Beyond T2 with three-electron density matrices: silicon tetrachloride (SiCl₄) with Si–Cl at 3.4 Å, (8e, 8o)

The model geometry is Td, with these bond lengths in Å: each Si–Cl 2.01. From there Si–Cl1, Si–Cl2, Si–Cl3 and Si–Cl4 are set to 3.4 Å, the pieces moving rigidly. H is the Coulomb Hamiltonian of 8 electrons in the 8 natural orbitals of a ¹A₁ CASSCF/6-31G solution, with 37 inner orbitals (15 a₁, 4 a₂, 9 b₁, 9 b₂) kept full. This finite model is defined by its integrals in double precision, and its lower bounds say nothing about the continuum.

Orbitals (C2v labels; main atomic weights):
1 (a₁): Si 3s
2 (a₁): σ(Si–Cl); Cl 3p 77%, Si 3p 23%
3 (b₂): σ(Si–Cl3, Si–Cl4); Cl3/Cl4 3p 77%, Si 3p 23%
4 (b₁): σ(Si–Cl1, Si–Cl2); Cl1/Cl2 3p 77%, Si 3p 23%
5 (a₁): σ*(Si–Cl); Cl 3p 96%
6 (a₁): σ*(Si–Cl); Si 3p 75%, Cl 3p 23%
7 (b₁): σ*(Si–Cl1, Si–Cl2); Si 3p 75%, Cl1/Cl2 3p 23%
8 (b₂): σ*(Si–Cl3, Si–Cl4); Si 3p 75%, Cl3/Cl4 3p 23%

The determinant Φ with occupations |22220000⟩ lies at −2126.3927 hartree. E is H's lowest singlet eigenvalue, in millihartree (mEh) from there, and −E will be called the correlation energy. How much of the gap that the two-electron conditions leave do the four three-electron conditions close, and which of them matter?

Energy bounds are rounded outwards (lower ones down, upper ones up). The gaps and percentages that follow come from the printed numbers, except the last sentence's shares, which are rounded to add up to 100%.

⟨H⟩ is linear in the one- and two-electron density matrices (the moments), so its minimum under conditions that every state obeys is a lower bound, here certified in interval arithmetic. The minimizing moments are called the optimum. With annihilators a, occupations n = a†a and their total N, ⟨B†B⟩ ≥ 0 for any linear combination B of monomials aa (D), a†a† (Q) or a†a (G). For aaa (T1) or a†aa (T2), the three-electron terms cancel in ⟨B†B + BB†⟩ ≥ 0. The moments are spin-invariant, and obey the sum rules ⟨X(N − 8)⟩ = ⟨XS_z⟩ = 0 for X = 1 or a†a.

Full CI (492 ¹A₁ functions) gives a state Ψ with the leading weights |22220000⟩ 0.385, |21211010⟩ 0.070, |21121001⟩ 0.070, |22202000⟩ 0.048, |22022000⟩ 0.048, |20222000⟩ 0.048. With such a weight, Φ may lie well above the Hartree–Fock determinant, which would make relative gaps look smaller. Another singlet lies only about 23 mEh higher, so an optimum may resemble a mixture of states more than Ψ. Ψ proves E ≤ −267.691 and is numerically exact, so a lower bound's gap to that is its own slack. With two-electron moments alone:
conditions | E ≥ | gap | gap over −E | seconds
DQG | −298.0 | 30.309 | 11% | 0.2
DQG+T1 | −282.44 | 14.749 | 5.5% | 0.6
DQG+T1+T2 | −271.74 | 4.049 | 1.5% | 3.4

T1 and T2 each ask only that a sum of two squares be positive. With three-electron moments as further unknowns, each square can be held positive alone: ⟨B†B⟩ ≥ 0 for B of type aaa (D3) and a†a†a† (Q3), which add up to T1, and a†aa (E3) and a†a†a (F3), which add up to T2. The sum rules, now also with X = a†a†aa, tie the 56 electron triples to the 28 pairs. The unknowns grow from 352 to 4,488, and the new conditions are matrices of these sizes, by spatial symmetry.
operators | a₁ | a₂ | b₁ | b₂
D3, Q3, spin 1/2 | 52 | 32 | 42 | 42
D3, Q3, spin 3/2 | 12 | 16 | 14 | 14
E3, F3, spin 1/2 | 160 | 96 | 128 | 128
E3, F3, spin 3/2 | 64 | 48 | 56 | 56

Each line below adds some of them to DQG+T1+T2. An eigenvalue is the least value of a condition's mean square over B with coefficients of norm 1, and the last column has those below −10⁻⁵ of the conditions left out, at the optimum found. That optimum is uncertified. Its three-electron moments do not enter ⟨H⟩ and need not be unique, so one violated inequality can sometimes be mended at no cost, even where the whole condition cannot.
added | E ≥ | gap over −E | share of the DQG+T1+T2 gap closed | seconds | eigenvalues
D3 and Q3 | −271.50 | 1.4% | 5.9% | 85 | E3 −0.029, F3 −0.032
E3 | −270.07 | 0.89% | 41% | 138 | D3 −0.0011, Q3 −0.0050, F3 −0.017
F3 | −270.71 | 1.1% | 25% | 133 | D3 −0.012, Q3 −0.00007, E3 −0.022
E3 and F3 | −268.632 | 0.35% | 77% | 130 | D3 −0.0011, Q3 −0.00007
all four | −268.529 | 0.31% | 79% | 124 | –

With D3 and Q3, the optimum violates F3, for example on orbitals 1 [Si 3s], 2 [σ(Si–Cl)], 3 [σ(Si–Cl3, Si–Cl4)], 6 [σ*(Si–Cl)] and 8 [σ*(Si–Cl3, Si–Cl4)]. Take B₁ = a†₁↑a†₈↑a₃↓, B₂ = a†₁↑a†₂↑a₆↓ and B₃ = a†₁↑a†₃↑a₈↓.
rounded mean of | Ψ | optimum
B₁†B₁ = (1−n₁↑)n₃↓(1−n₈↑) = n₃↓ − n₁↑n₃↓ − n₃↓n₈↑ + n₁↑n₃↓n₈↑ | 0.0111 | 0.0119
B₂†B₂ = (1−n₁↑)(1−n₂↑)n₆↓ | 0.0022 | 0.0034
B₃†B₃ = (1−n₁↑)(1−n₃↑)n₈↓ | 0.0026 | 0.0024
B₁†B₂ = (1−n₁↑)a†₂↑a†₃↓a₈↑a₆↓ | 0.0010 | 0.0026
B₁†B₃ = −(1−n₁↑)a†₃↑a†₃↓a₈↓a₈↑ | 0.0026 | 0.0046
B₂†B₃ = −(1−n₁↑)a†₃↑a†₆↓a₈↓a₂↑ | 0.0003 | −0.0012
For B = B₁ − B₂ − 2B₃, the last column gives ⟨B†B⟩ = 0.0119 + 0.0034 + 4×0.0024 − 2×0.0026 − 4×0.0046 − 4×0.0012 = −0.0035, against 0.0125 in Ψ. T2 lets this pass, because the optimum's ⟨BB†⟩ is about 2.9, which makes up for it. Imposing this 3×3 block alone gains next to nothing.

With E3, the optimum violates F3, for example on orbitals 1 [Si 3s] and 5 [σ*(Si–Cl)]. For B = a†₁↑a†₅↑a₁↓, B†B = (1−n₁↑)n₁↓(1−n₅↑) = n₁↓ − n₁↑n₁↓ − n₁↓n₅↑ + n₁↑n₁↓n₅↑ has the mean 0.0007 in Ψ, but −0.0002 in that optimum. T2 lets this pass, because the optimum's ⟨BB†⟩ is about 0.0016, which makes up for it. Imposing this inequality alone gains next to nothing.

With F3, the optimum violates E3, for example on orbitals 3 [σ(Si–Cl3, Si–Cl4)], 6 [σ*(Si–Cl)], 7 [σ*(Si–Cl1, Si–Cl2)] and 8 [σ*(Si–Cl3, Si–Cl4)]. Take B₁ = a†₃↓a₈↑a₆↑, B₂ = a†₇↓a₇↑a₆↑ and B₃ = a†₈↓a₈↑a₆↑.
rounded mean of | Ψ | optimum
B₁†B₁ = (1−n₃↓)n₆↑n₈↑ = n₆↑n₈↑ − n₃↓n₆↑n₈↑ | 0.0096 | 0.0087
B₂†B₂ = n₆↑n₇↑(1−n₇↓) | 0.0068 | 0.0045
B₃†B₃ = n₆↑n₈↑(1−n₈↓) | 0.0068 | 0.0045
B₁†B₂ = −n₆↑a†₇↓a†₈↑a₇↑a₃↓ | 0.0000 | 0.0026
B₁†B₃ = −n₆↑n₈↑a†₈↓a₃↓ | −0.0061 | −0.0056
B₂†B₃ = n₆↑a†₇↑a†₈↓a₈↑a₇↓ | 0.0007 | 0.0026
For B = B₁ − B₂ + B₃, the last column gives ⟨B†B⟩ = 0.0087 + 0.0045 + 0.0045 − 2×0.0026 − 2×0.0056 − 2×0.0026 = −0.0039, against 0.0096 in Ψ. T2 lets this pass, because the optimum's ⟨BB†⟩ is about 0.72, which makes up for it. Imposing this 3×3 block alone gains next to nothing.

The optima can be compared with Ψ. In this selection, n with no arrow counts both spins, and S is an orbital's spin.
rounded mean of | Ψ | all four | DQG+T1+T2 | DQG
n₁ | 1.956 | 1.953 | 1.945 | 1.847
n₂, n₃, n₄ | 1.505 | 1.504 | 1.495 | 1.540
n₅ | 0.752 | 0.752 | 0.761 | 0.719
n₆, n₇, n₈ | 0.259 | 0.261 | 0.269 | 0.271
a†₅↑a†₅↓a₂↓a₂↑ | −0.160 | −0.160 | −0.151 | −0.195
a†₈↑a†₈↓a₃↓a₃↑ | −0.136 | −0.137 | −0.140 | −0.181
a†₆↑a†₆↓a₂↓a₂↑ | −0.071 | −0.074 | −0.084 | −0.136
S₂·S₃ | −0.076 | −0.076 | −0.078 | −0.078
S₅·S₆ | −0.067 | −0.067 | −0.072 | −0.059

So −268.529 ≤ E ≤ −267.691. The three-electron conditions divide the gap by about 4.049/0.838 = 4.8, for 36 times the run time. What is left is the sum of the certificate's squares in Ψ. In the one found, before rounding, E3 holds 58%, F3 holds 38% and the others 4%.